Classical Heisenberg spins on the honeycomb lattice, with J₁, J₂, J₄ and J₆

The infinite honeycomb lattice consists of the integer points (x, y) with x − y not divisible by 3, with metric R² = x² + xy + y². Each site has a classical unit vector S in three dimensions, and H = Σ J Sᵢ·Sⱼ, counting each pair once, with couplings labelled by symmetry class.

class | R² | example | pairs per site
1 | 1 | (1,0) to (0,1) | 3/2
2 | 3 | (2,0) to (0,1) | 3
4 | 7 | (−2,0) to (0,1) | 3
6 | 12 | (−2,0) to (0,2) | 3

Bound the ground-state energy per site, E₀, for (J₁, J₂, J₄, J₆) = (5, 2, 1, −1), (5, 3, 2, −2), (6, 2, 1, −1) and (6, −2, −1, 1).

Decimal bounds are rounded outwards (lower ones down, upper ones up). Gaps come from the printed bounds.

The Luttinger–Tisza method relaxes |S| = 1 on every site to ⟨|S|²⟩ = 1 on average. The energy is then a quadratic form in Fourier modes, so E₀ ≥ min λ(k), where λ is the lowest eigenvalue of Λ = ½ Σ J e^(ik·r), summed over the separations r from one sublattice to another. Here k·r = ux + vy, and the sublattices are those of (0,1) and (1,0). The nonzero upper entries are
Λ₁₁ = Λ₂₂ = J₂(cos(2u−v) + cos(u+v) + cos(u−2v)) + J₆(cos(4u−2v) + cos(2u+2v) + cos(2u−4v))
Λ₁₂ = (1/2)J₁(e^(i(u−v)) + e^(iv) + e^(−iu)) + (1/2)J₄(e^(i(3u−2v)) + e^(i(2u−3v)) + e^(i(u+2v)) + e^(i(−u+3v)) + e^(i(−2u−v)) + e^(i(−3u+v)))

Symmetric points of the zone, with some exact eigenvalues, are:
k₁ = (0°, 0°): (6J₂ + 6J₆ − 3J₁ − 6J₄)/2, (3J₁ + 6J₂ + 6J₄ + 6J₆)/2
k₂ = (120°, 0°): (−3J₂ − 3J₆)/2 (×2)
k₃ = (120°, 60°): (6J₆ − J₁ − 2J₂ − 2J₄)/2, (J₁ − 2J₂ + 2J₄ + 6J₆)/2

For (5, 2, 1, −1), in terms of each class's mean C = ⟨Sᵢ·Sⱼ⟩, the energy per site is E = (15/2)C₁ + 6C₂ + 3C₄ − 3C₆ ≥ −39/2. A squared sum of the spins a, b, c, … of a cluster is never negative, and averaging it over the cluster's symmetry images constrains these means. Brackets give the classes of its pairs. Elaborate squares can do better than simple ones, but are listed only where they match the best bound from λ.
On the 4-site cluster a (0,−1), b (1,0), c (2,0), d (−1,1) [bc in class 1; ab, ad, bd in 2; ac, cd in 4], ⟨|a + b + c + d|²⟩ = 4 + 2C₁ + 6C₂ + 4C₄, so L₁ = 2 + C₁ + 3C₂ + 2C₄ ≥ 0.
On the centred triangle a (1,−1), b (1,0), c (2,0), d (0,1) [ab, bc, bd in 1; ac, ad, cd in 2], ⟨|a + b + c + d|²⟩ = 4 + 6C₁ + 6C₂, so L₂ = 2 + 3C₁ + 3C₂ ≥ 0.
On the parallelogram a (1,0), b (2,0), c (−1,1), d (0,1) [ab, ad, cd in 1; ac, bd in 2; bc in 4], ⟨|a + b + c + d|²⟩ = 4 + 6C₁ + 4C₂ + 2C₄, so L₃ = 2 + 3C₁ + 2C₂ + C₄ ≥ 0. So E + 17/2 = (3/8)L₁ + (1/8)L₂ + (9/4)L₃ + 3(1 − C₆) ≥ 0.
In floating point, λ = −15/2, −3/2, −17/2 at the symmetric points. The least found is −17/2, at k₃.
Collinear spins at azimuth k·r + φ on the site at r (one φ for each sublattice), with k = (120°, 60°), φ = (0°, 120°), all at polar angle 90° (as whenever none is given), have C = (−1/3, −1/3, −1/3, 1) and E = −17/2. So E₀ = −17/2. Relative to the size of the upper bound, the gaps were 129% (bonds) and 0 (squares). The lower bound used only ⟨|S|²⟩ = 1, so it holds for every mode. The uniform mode has eigenvalue 27/2, so at magnetization M, E ≥ −17/2 + 22M², and a field h ≥ 44, which adds −hM, saturates the spins.

For (5, 3, 2, −2), E = (15/2)C₁ + 9C₂ + 6C₄ − 6C₆ ≥ −57/2.
On the rectangle a (0,−1), b (−1,0), c (2,1), d (1,2) [ab, cd in 1; ac, bd in 6; ad, bc in a further class 7, with R² = 13], ⟨|c + d − a − b|²⟩ = 4 + 4C₁ − 4C₆ − 4C₇, so 1 + C₁ − C₆ − C₇ ≥ 0. On a (2,−2), b (3,−1), c (−1,0), d (0,1), e (1,2) [ab, cd, de in 2; ac, ad, bd, be in 4; ce in 6; ae, bc in 7], ⟨|2a + 2b + c + 2d + e|²⟩ = 14 + 16C₂ + 24C₄ + 2C₆ + 8C₇, so 7 + 8C₂ + 12C₄ + C₆ + 4C₇ ≥ 0. Adding these two with weights 4 and 1 cancels C₇ and leaves L₄ = 11 + 4C₁ + 8C₂ + 12C₄ − 3C₆ ≥ 0. So E + 27/2 = (3/2)L₁ + (15/8)L₃ + (3/32)L₄ + (183/32)(1 − C₆) ≥ 0.
Here λ = −21/2, −3/2, −27/2 at the symmetric points. The least found is −27/2, at k₃.
Collinear spins with k = (−60°, 60°), φ = (0°, 120°) have C = (−1/3, −1/3, −1/3, 1) and E = −27/2. So E₀ = −27/2. The gaps were 111% (bonds) and 0 (squares).

For (6, 2, 1, −1), E = 9C₁ + 6C₂ + 3C₄ − 3C₆ ≥ −21. Better, E + 9 = 3L₃ + 3(1 − C₆) ≥ 0.
Here λ = −9, −3/2, −9 at the symmetric points. The least found is −9, at k₁ and k₃.
Collinear spins with k = (0°, 0°), φ = (0°, 180°) have C = (−1, 1, −1, 1) and E = −9. So E₀ = −9. The gaps were 133% (bonds) and 0 (squares).

For (6, −2, −1, 1), E = 9C₁ − 6C₂ − 3C₄ + 3C₆ ≥ −21.
On the sites of L₃, ⟨|c + d − a − b|²⟩ = 4 + 2C₁ − 4C₂ − 2C₄, so L₅ = 2 + C₁ − 2C₂ − C₄ ≥ 0.
On a (0,−2), b (1,0), c (2,0), d (−2,2) [bc in 1; ab, bd in 4; ac, ad, cd in 6], L₆ = ⟨|a + b + 2c + d|²⟩ = 7 + 4C₁ + 4C₄ + 10C₆ ≥ 0.
On a (−2,0), b (−1,0), c (0,1), d (0,2) [ab, cd in 1; bc in 2; ac, bd in 4; ad in 6], ⟨|a + b − c − d|²⟩ = 4 + 4C₁ − 2C₂ − 4C₄ − 2C₆, so L₇ = 2 + 2C₁ − C₂ − 2C₄ − C₆ ≥ 0.
On the sites of L₂, L₈ = ⟨|a + 2b + c + d|²⟩ = 7 + 12C₁ + 6C₂ ≥ 0. So E + 221/18 = (11/3)L₅ + (1/3)L₆ + (1/3)L₇ + (5/18)L₈ ≥ 0.
Here λ = −9, 3/2, 3 at the symmetric points. The least found is −11.1609, at k = (40.3°, 0°). A grid of N steps along each reciprocal period misses at most B(2π/N)²/8, where B sums bounds on Λ's second derivatives in those phases. With B = 112/3, the grids N = 8, 64, 8192 (refined only where needed, in interval arithmetic) have the least λ = −11.0711, −11.1573, −11.16088, and so prove E₀ ≥ −14.0, −11.203, −11.1609.
Coplanar spins with k = (40.3°, 0°), φ = (0°, 180°) have C = (−0.841779, 0.562888, −0.137484, −0.206666) and E ≤ −11.1608. So −11.1609 ≤ E₀ ≤ −11.1608. The gaps were 88% (bonds), 10% (squares) and 0.00090% (Luttinger–Tisza, all from the grid and rounding).